Weighted clusters for the spin-1 Heisenberg model on an eight-coordinated tetragonal net, J = (0.2, 1)

Spins 1 sit on an infinite eight-coordinated tetragonal net. Its 3D cell has two sites (A1, A2), and A2(−1,0,−1) is A2 shifted by (−1,0,−1) cells. Each cell's eight bonds form two symmetry classes:
class 1, J₁ = 0.2: A1–A2, A1–A2(−1,0,−1), A1–A2(0,1,−1), A1–A2(−1,1,1) (making separate nets)
class 2, J₂ = 1: A1–A1(1,0,0), A1–A1(1,0,−1), A2–A2(0,1,0), A2–A2(0,1,1) (making sheets)
H = Σ J Sᵢ·Sⱼ counts each bond once, with ħ = 1. Bound the ground-state energy per site, e.

Bounds are rounded outwards (lower ones down, upper ones up). Unless stated otherwise, gaps and percentages come from the printed numbers.

Let c₁, c₂ be the means of ⟨S·S⟩ over each class. Then e = 0.4 c₁ + 2c₂. Adding angular momenta shows 4c₂ ≥ −5 on a four-arm star (A1, A1(1,0,0), A1(−1,0,0), A1(1,0,−1), A1(−1,0,1)) and 4c₁ + 4c₂ ≥ −9 on an eight-arm star. Multiplying by 0.4 and 0.1 and summing gives e ≥ −2.9000.

Any state bounds e from above. These repeat a unit along the given cell vectors, perhaps with commuting or disjoint gates on top, so that interval arithmetic can evaluate them on the infinite lattice.
optimized unit | repeated by | e ≤
four unentangled spins | (1,1,0) (1,−1,−1) (0,0,1) | −2 + 10⁻⁶
four spins with 16 commuting gates exp(−iθSᶻSᶻ), one a bond, in local axes | (1,1,0) (1,−1,−1) (0,0,1) | −2.2693
one 10-site, one 8-site and one 6-site cluster | (2,0,−2) (1,1,2) (0,2,0) | −2.1753
two 6-site clusters joined by four 3-site gates | (1,1,0) (1,−1,0) (1,−1,−3) | −2.2669

For Anderson's cluster bound, spread one cell's total couplings, 0.8 for c₁ and 4 for c₂, over the matching terms in a cluster, to make an operator W. Averaged over its symmetry copies, ⟨W⟩ = 2e in the ground state, so e ≥ λ/2 for its lowest eigenvalue λ. The weights can be tuned, and other terms added with weights that cancel over equivalent places, since neither changes that average. These are five of 38 clusters tried with tuned weights, each the best trade-off of bound and simplicity in its size range, except IV, picked as a weaker contrast:
I, a class-2 bond with two of its 14 neighbours and one further site: A1, A1(1,0,0), A1(0,0,1), A1(1,0,−1), A2(0,1,0)
II, a class-2 square with two of its 24 neighbours: A1, A1(1,0,0), A1(0,0,1), A1(−1,0,1), A2, A2(0,1,0)
III, A1 with seven of its eight neighbours: A1, A2(−1,0,−1), A2(0,1,−1), A2, A2(−1,1,1), A1(−1,0,0), A1(1,0,0), A1(−1,0,1)
IV, a class-2 square with four of its 24 neighbours: A1, A1(1,0,0), A1(0,0,1), A1(−1,0,1), A2(0,0,−1), A2(−1,1,0), A2(−1,0,1), A2(0,1,1)
V, a class-2 bond with six of its 14 neighbours and two further sites: A1, A1(1,0,0), A2, A2(0,0,−1), A2(0,1,0), A1(0,0,1), A1(1,0,−1), A2(0,1,1), A2(0,1,−1), A2(0,−1,−1)

The table has certified lower bounds on e, with the number of free weights in brackets. The gap is from a row's best bound to the best trial state's energy, relative to that energy's magnitude, 2.2693.
cluster | sites | bonds by class | equal weights | tuned weights | added pair terms | added four-site terms | gap | seconds
I | 5 | 2+3 | −3.1939 | −3.1927 (1) | −3.1740 (2) | none free | 40% | 0.1
II | 6 | 2+5 | −3.2313 | −3.0744 (2) | −3.0621 (6) | none free | 35% | 0.2
III | 8 | 4+3 | −2.9715 | −2.9715 (5) | −2.9715 (32) | −2.9715 (137) | 31% | 0.8
IV | 8 | 4+4 | −3.1766 | none free | none free | none free | 40% | <0.1
V | 10 | 6+9 | −2.8214 | −2.7278 (6) | −2.7002 (26) | not run | 19% | 32
On V, tuned weights close 17% of the gap from −2.8214 and added pair terms 5.0%. The 6 sites of II beat the 8 of IV by 0.1145.

Number the sites of V from 1 to 10. Each row's terms share its weight evenly.
for | terms | equal weight | mean in a ground state of that W | tuned weight
c₁ | 1–3, 2–4 | 4/15 | −0.253 | 0.54
c₁ | 1–9, 2–8 | 4/15 | −0.189 | 0.26
c₁ | 5–6, 5–7 | 4/15 | −0.118 | 0
c₂ | 1–2 | 4/9 | −1.099 | 0.07
c₂ | 1–7, 2–6 | 8/9 | −1.735 | 0.05
c₂ | 3–5, 4–5 | 8/9 | −1.268 | 1.34
c₂ | 3–8, 4–9 | 8/9 | −1.358 | 1.2
c₂ | 3–10, 4–10 | 8/9 | −1.270 | 1.34
Equal weights let c₂ be −1.735 on 1–7 but −1.099 on the equivalent 1–2. Tuning gives these two terms the weights 0.025 and 0.070, and both means become −1.265 in a mixture of the tuned W's lowest states. For total Sᶻ = 0, 1, 2, 3, 4, W's lowest levels are −5.4565, −5.4565, −5.4543, −5.4434, −5.4222, and no other sector goes below the least of them. With these rounded weights, interval Cholesky factorization proves W ≥ −5.4565, so e ≥ −2.7283. The table's −2.7278 comes from a separate certificate, with the weights tuned to seven decimals.

That optimum still tells apart operators that the lattice makes equivalent. Added terms equalize the sets (a), (b) and (c) in turn, each the best of up to four tried, using six of the 20 further free weights.
set | added terms | mean just before its turn | weight
(a) | S·S on 1–4, 2–3 | 0.096 | 0.08
(a) | S·S on 1–5, 2–5 | 0.195 | 0.2
(a) | S·S on 3–6, 4–7 | 0.203 | −0.06
(a) | S·S on 6–8, 7–9 | 0.009 | −0.22
(b) | S·S on 1–8, 2–9 | 0.666 | 0.18
(b) | S·S on 3–7, 4–6 | 0.592 | −0.18
(c) | (S·S)² on 1–3, 2–4 | 1.514 | 0.09
(c) | (S·S)² on 1–9, 2–8 | 1.423 | −0.05
(c) | (S·S)² on 5–6, 5–7 | 1.470 | −0.04
The eight earlier weights are now 0.68, 0.11, 0.01, 0.02, −0.01, 1.39, 1.21, 1.39. With this rounding, W ≥ −5.4236, so e ≥ −2.7118, a gain of 0.0165. With unrounded weights, the three steps bring 65.8%, 23.7% and 10.5% of the gain. The table's −2.7002 comes from a separate certificate, with all 26 free weights tuned to seven decimals.

The best lower bound is the table's entry for V with added pair terms, whose certificate isn't printed. So −2.7002 ≤ e ≤ −2.2693, which is 0.2693 to 0.7002 below the unentangled state's −2.
uncertified mean | optimum of cluster V | best trial state | difference × coefficient in e
c₁ | −0.4716 | −0.0223 | 0.1797
c₂ | −1.2558 | −1.1302 | 0.2512
The last column adds up to 0.4309, which is cluster V's gap.

Retuning cluster III, without added terms, at other values of J₁ gives these bounds, beside its uncertified means:
J₁ | e ≥ | c₁ | c₂
−0.4 | −3.3770 | 0.93 | −1.32
−0.2 | −3.0130 | 0.89 | −1.33
0 | −2.6667 | 0.25 | −1.33
0.4 | −3.3324 | −0.95 | −1.29
0.6 | −3.7285 | −1.02 | −1.25
1 | −4.5832 | −1.10 | −1.19
Used as a trial state at another J₁, the original ground state has energy e + (2c₁)(J₁ − 0.2), which can't be below that row's bound. Since e ≤ −2.2693, J₁ = 1 gives c₁ ≥ (−4.5832 + 2.2693)/1.6 ≥ −1.447 and J₁ = −0.4 gives c₁ ≤ (−3.3770 + 2.2693)/(−1.2) ≤ 0.924.